Quantum energy of scalar vibrations on a two-dimensional net with coordination 2 and 4 at T = 1/4

The infinite net has sites A, B, C and D in each cell (r₁,r₂). The bonds are A–B, A–C(−1,0), B–C, B–D, B–D(0,−1), C–D, C–D(0,−1) and their translates, where a bare letter means cell 0. Each site has one displacement u, with mass 1. Bonds have energy ½κ(u − u′)², with κ = 1 on every bond. With ħ and Boltzmann's constant 1, bound W, the excess of the quantum over the classical mean energy per mode.

Bounds are rounded outwards (lower ones down, upper ones up), and the gaps between them come from the printed numbers.

W is the mean of g = T(y coth y − 1), y = 2√x, over the eigenvalues x = ω² of D, the matrix of force constants. As a sum of 2Tx/(x + ν²) over Matsubara frequencies ν, g(x) has derivatives of alternating sign. The largest absolute row sum of D is 8, so x ≤ 8.

Summing the squares in a row of Dᵏ gives the diagonal of D²ᵏ.
At A, D²: 2² + 2×1² = 6; D⁴: 3×6² + 6×1² = 114; D⁶: 2×33² + 24² + 4×9² + 2×8² + 10×1² = 3216; D⁸: 2×182² + 114² + 4×63² + 2×48² + 8×12² + 2×10² + 6×2² + 6×1² = 101110.
At B and C, D²: 4² + 4×1² = 20; D⁴: 20² + 2×7² + 2×6² + 6×1² = 576; D⁶: 106² + 2×44² + 33² + 31² + 5×10² + 8² + 2×2² + 8×1² = 17738; D⁸: 576² + 2×271² + 182² + 150² + 4×77² + 76² + 48² + 2×28² + 2×13² + 6×12² + 6×2² + 8×1² = 568880.
At D, D²: 4² + 4×1² = 20; D⁴: 20² + 4×7² + 2×2² + 4×1² = 608; D⁶: 108² + 4×44² + 2×22² + 4×9² + 4×2² + 4×1² = 20720; D⁸: 608² + 4×271² + 2×180² + 4×63² + 4×28² + 4×13² + 2×4² + 6×2² + 8×1² = 747980.

For k = 0, 1, …, the moments mₖ = ⟨xᵏ⟩ begin 1, 7/2, 33/2, 86, 937/2, 2616, 14853, 85428. The means of (8 − x)xᵏ begin 9/2, 23/2, 46, 439/2, 1132, 6075.

A Gauss, Radau or Lobatto rule replaces the spectrum by a few weighted nodes with the same moments up to order K, fixing none, one or both ends of x's range as nodes. The others are the roots of a polynomial that is orthogonal under the weight which vanishes at those ends. The rule integrates a Hermite interpolant of g, whose remainder has one sign, so rules with a node at 0 give lower bounds and the others upper bounds.
K = 1: Lobatto gives (9/16) g(0) + (7/16) g(8), so W ≥ 0.509.
   Gauss gives g(7/2), so W ≤ 0.687.
K = 2: Radau gives (17/66) g(0) + (49/66) g(33/7), so W ≥ 0.620.
   Radau gives (81/98) g(23/9) + (17/98) g(8) ≈ 0.4562 + 0.2020, so W ≤ 0.659.
K = 3: Lobatto gives (13/64) g(0) + (23/32) g(4) + (5/64) g(8) ≈ 0 + 0.5395 + 0.0910, so W ≥ 0.630.
   Gauss, from the roots of 17x² − 113x + 115, gives 0.4574 g(1.254) + 0.5426 g(5.393) ≈ 0.148 + 0.495, so W ≤ 0.643.
K = 4: Radau, from the roots of 115x² − 883x + 1337, gives (144/1337) g(0) + 0.42508 g(2.0748) + 0.467221 g(5.60345) ≈ 0 + 0.20181 + 0.43627, so W ≥ 0.6380.
   Radau, from the roots of 299x² − 1835x + 1633, gives 0.40902 g(1.0800) + 0.56733 g(5.0572) + (144/6089) g(8) ≈ 0.11704 + 0.49624 + 0.02753, so W ≤ 0.6409.
K = 5: Lobatto, from the roots of 1633x² − 11684x + 15567, gives 0.08675 g(0) + 0.399453 g(1.77040) + 0.503760 g(5.38453) + 0.010037 g(8) ≈ 0 + 0.168493 + 0.458646 + 0.011686, so W ≥ 0.63882.
   Gauss, from the roots of 288x³ − 2843x² + 7547x − 4273, gives 0.300443 g(0.774342) + 0.315266 g(3.31200) + 0.384291 g(5.78519) ≈ 0.065145 + 0.208454 + 0.366145, so W ≤ 0.63975.
K = 6: Radau, from the roots of 4273x³ − 49103x² + 165122x − 143873, gives 0.06024 g(0) + 0.3403835 g(1.348844) + 0.298953 g(4.20191) + 0.300419 g(5.94070) ≈ 0 + 0.116398 + 0.231836 + 0.291052, so W ≥ 0.63928.
   Radau, from the roots of 21607x³ − 195297x² + 455758x − 222287, gives 0.256236 g(0.6615) + 0.299356 g(2.777) + 0.440047 g(5.600) + 0.00436089 g(8) ≈ 0.04852 + 0.17523 + 0.41074 + 0.00508, so W ≤ 0.63957.

Gaps are relative to the last row's midpoint, W ≈ 0.639, and some odd K are skipped.
K | W ≥ | W ≤ | gap/W
6 | 0.63928 | 0.63957 | 0.045%
7 | 0.639360 | 0.639456 | 0.015%
8 | 0.639414 | 0.639442 | 0.0044%
10 | 0.6394242 | 0.6394268 | 0.00041%
12 | 0.63942527 | 0.63942552 | 3.9×10⁻⁵%
These rules and 20 exact moments took 0.08 s. The Wigner–Kirkwood series begins 7/6 − 22/15 + 2752/945 − 29984/4725 ≈ −3.734, with growing terms. At K = 8, knowing only x ≤ 16 gives W ≤ 0.639449, and having no ceiling W ≤ 0.639456, which multiply the gap by 1.3 and 1.5.

Taking diagonal elements on A alone, with moments 1, 2, 6, 24, 114, 592, …, bounds its kinetic energy per coordinate: 0.340698139 ≤ ⟨p²/2m⟩ ≤ 0.340698228, where classically it is 1/8.